Relaxation rate of a birth–death process with cooperative self-activation

A count n = 0, 1, 2, … rises by one at rate b(n) = 6 + n²/(n² + 36) (inflow + cooperative self-activation) and falls by one at rate d(n) = 0.1n(n + 2) + 16n²/(n² + 4) (recombination with an excess partner + sigmoidal predation). Bound the generator's gap Δ, with no cut-off on n.

Bounds are rounded outwards (lower ones down, upper ones up), and the constant B in Hardy's inequality is rounded up. Percentages come from the printed bounds.

For any observable f, the differences f(n+1) − f(n) decay under a tridiagonal matrix whose row n is −d(n), a(n) = b(n) + d(n+1), −b(n+1). Constants drop out, so its lowest level is Δ. A positive trial vector with successive ratios v(n) gives Chen's Barta-type bound Δ ≥ inf κ(n), κ = a(n) − d(n)/v(n−1) − b(n+1)v(n).
With v = 1, κ runs 257/74, 5.227, 239/65, 2.515, 1.991, 1.817, 1.816, 1.903, 2.036, …. Its least value is at n = 6, so Δ ≥ 1.81.
With v = 10/9, κ runs 2.803, 4.899, 3.868, 3.072, 2.799, 2.824, 3.005, …. Its least value is at n = 4, so Δ ≥ 2.79.

From π(n+1)/π(n) = b(n)/d(n+1), the equilibrium π runs 0.208, 0.356, 0.244, 0.118, 0.048, 0.018, 0.0059, …, with median 1. Hardy's inequality gives Δ ≥ 1/(4B), where B is the largest product of a tail's probability and the resistance Σ1/(πb) between it and the median. From the unrounded π, the largest on each side are 1/b(0) = 1/6 for n = 0 and 0.1925 × 1.138 for n ≥ 3. So Δ ≥ 1/(4 × 0.22) ≥ 1.13.

To force κ ≥ x, take p(n) = b(n+1)v(n) from the pivots p(n) = a(n) − x − b(n)d(n)/p(n−1). Long values of b, d and a are shown to five digits, but used unrounded:
n | b | d | a | p at x = 3.66, rounded down | at 3.68, up
0 | 6 | 0 | 9.5 | 5.84 | 5.82
1 | 223/37 | 3.5 | 2743/185 | 7.55 | 7.53
2 | 6.1 | 8.8 | 1214/65 | 7.9 | 7.87
3 | 6.2 | 327/26 | 21.4 | 7.86 | 7.82
4 | 82/13 | 15.2 | 23.601 | 7.74 | 7.67
5 | 391/61 | 1003/58 | 7811/305 | 7.62 | 7.48
6 | 6.5 | 19.2 | 7312/265 | 7.55 | 7.23
7 | 559/85 | 21.092 | 2519/85 | 7.6 | 6.77
8 | 6.64 | 392/17 | 31.787 | 7.98 | 5.5
9 | 87/13 | 855/34 | 443/13 | 9.32 | −0.201
10 | 229/34 | 356/13 | 36.523 | – | –
As p(9) ≥ (4/3)b(10), continue with v = 4/3. Then κ(10 + j) − 3.66 is at least a ratio of polynomials with no negative coefficient, so Δ ≥ 3.66. The pivot −0.201 shows that a finite block has a level at or below 3.68, so Δ ≤ 3.68.

The same two tests, with x optimized:
pivots kept | tail v | Δ ≥ | Δ ≤ | width over the best upper bound | seconds
2 | 9/7 | 3.48 | 6.86 | 92% | 0.6
4 | 13/10 | 3.575 | 4.69 | 30% | 0.7
6 | 6/5 | 3.653 | 3.94 | 7.8% | 0.7
8 | 9/8 | 3.6671 | 3.720 | 1.4% | 0.6
10 | 11/10 | 3.66842 | 3.6750 | 0.18% | 0.6
12 | 21/20 | 3.66874 | 3.66922 | 0.013% | 0.6
14 | 51/50 | 3.66874 | 3.66878 | 0.0011% | 0.6

So 3.66874 ≤ Δ ≤ 3.66878, a width of 0.0011% of the upper bound. Hardy reaches 31% of that bound, and v = 10/9 reaches 76%. The test function n has ⟨b⟩/Var n ≈ 6.08/1.61, about 1.03 times that bound (uncertified).